Bound states of a network with four attractive vertices and two leads

The wires are AB, AE, BC, BD, DE of length 1; CE, DF of length 2. Half-infinite leads start at C (two of them). A continuous ψ has the energy ∫ψ′² + Σαψ(vertex)², with α = −2 at A, C, E and F; α = 0 at B and D. Count the levels λ = −κ² below the continuum, and bound them.

Bounds on λ and κ are rounded outwards (lower ones down, upper ones up), and for the supersolution κ coth κℓ is rounded down and κ/sinh κℓ up. Percentages and factors come from the printed bounds, and are rounded up.

For given vertex values, named after the vertices, the least energy is approached with ψ linear on the wires and nearly constant on the leads:

3B² − C²/2 + 5D²/2 + E²/2 − 3F²/2 − 2AB − 2AE − 2BC − 2BD − CE − 2DE − DF
= −(3/2)(F + D/3)² − (1/2)(C + 2B + E)² + (8/3)(D − 3B/8 − 3E/8)² + (37/8)(B − 8A/37 + 5E/37)² − (8/37)(A + 4E)² + 4E².

With three negative squares, there are exactly three negative levels.

Cutting every wire at its midpoint lowers all levels, and forcing ψ = 0 at a vertex's neighbours raises the lowest. Either way, each attractive vertex is left at the centre of a star, whose κ solves one equation.

vertex | cut star | pinned star
A | κ[2 tanh(κ/2)] = 2, κ ≤ 1.544 | unbound: Σ1/ℓ = 2 ≥ 2
C | κ[2 + tanh(κ/2) + tanh(κ)] = 2, κ ≤ 0.685 | κ[2 + coth(κ) + coth(2κ)] = 2, κ ≥ 0.224
E | κ[2 tanh(κ/2) + tanh(κ)] = 2, κ ≤ 1.107 | unbound: Σ1/ℓ = 5/2 ≥ 2
F | κ[tanh(κ)] = 2, κ ≤ 2.066 | κ[coth(2κ)] = 2, κ ≥ 1.99

So −4.27 ≤ λ₁ ≤ −3.96.

For given vertex values, the least energy plus κ²∫ψ² is a quadratic form. Its matrix Q has the diagonal α + κ×(leads) + Σκ coth κℓ and the off-diagonals −κ/sinh κℓ. At κ = 2.01, (κ coth κℓ, κ/sinh κℓ) is (2.083, 0.549) for ℓ = 1; (2.011, 0.073) for ℓ = 2. Rounded down and applied to (1, 1, 1, 1, 1, 20), Q gives

A: 2.166×1 − 0.549×(1 + 1) = 1.068
B: 6.249×1 − 0.549×(1 + 1 + 1) = 4.602
C: 6.114×1 − 0.549×1 − 0.073×1 = 5.492
D: 6.177×1 − 0.549×(1 + 1) − 0.073×20 = 3.619
E: 4.177×1 − 0.549×(1 + 1) − 0.073×1 = 3.006
F: 0.011×20 − 0.073×1 = 0.147

Such a positive vector with no negative row (a supersolution) makes Q positive semidefinite, so λ₁ ≥ −4.0401. In general Q has one negative pivot for each level below −κ². Take the pivots from A to F.

At κ = 2 they are 2.15, 6.08, 6.03, 6.10, 3.95, 0.00045, and at 1.999 the negative one is F's −0.00055, so −4.0000 ≤ λ₁ ≤ −3.9960.
At κ = 1.064 they are 0.703, 3.07, 2.35, 3.55, −0.00046, 14.3, and at 1.063 the negative ones are E's −0.0092 and F's −0.16, so −1.1321 ≤ λ₂ ≤ −1.1299.
At κ = 0.249 they are 0.041, −20.7, 0.106, 2.61, 0.047, −1.56, and at 0.248 the negative ones are B's −21, E's −0.055 and F's −1.5, so −0.06201 ≤ λ₃ ≤ −0.06150.

Against those upper bounds, κ² of the deepest cut stars overstates the binding energies by at most 6.9%, a factor of 2.2 and a factor of 20, and the supersolution, with κ set just above the numerical ground state's, overstates the first by at most 1.2%.

With R the inverse of the zero-energy form's matrix, changing one α by −1/Rᵥᵥ makes that form singular, and a level passes through zero.

vertex | α | Rᵥᵥ | the count becomes
A | −2 | −5/8 | 2 for α ≥ −2/5
B | 0 | 1/4 | 4 for α < −4
C | −2 | −7/4 | 2 for α ≥ −10/7 ≈ −1.43
D | 0 | 3/8 | 4 for α < −8/3
E | −2 | 1/4 | 4 for α < −6
F | −2 | −5/8 | 2 for α ≥ −2/5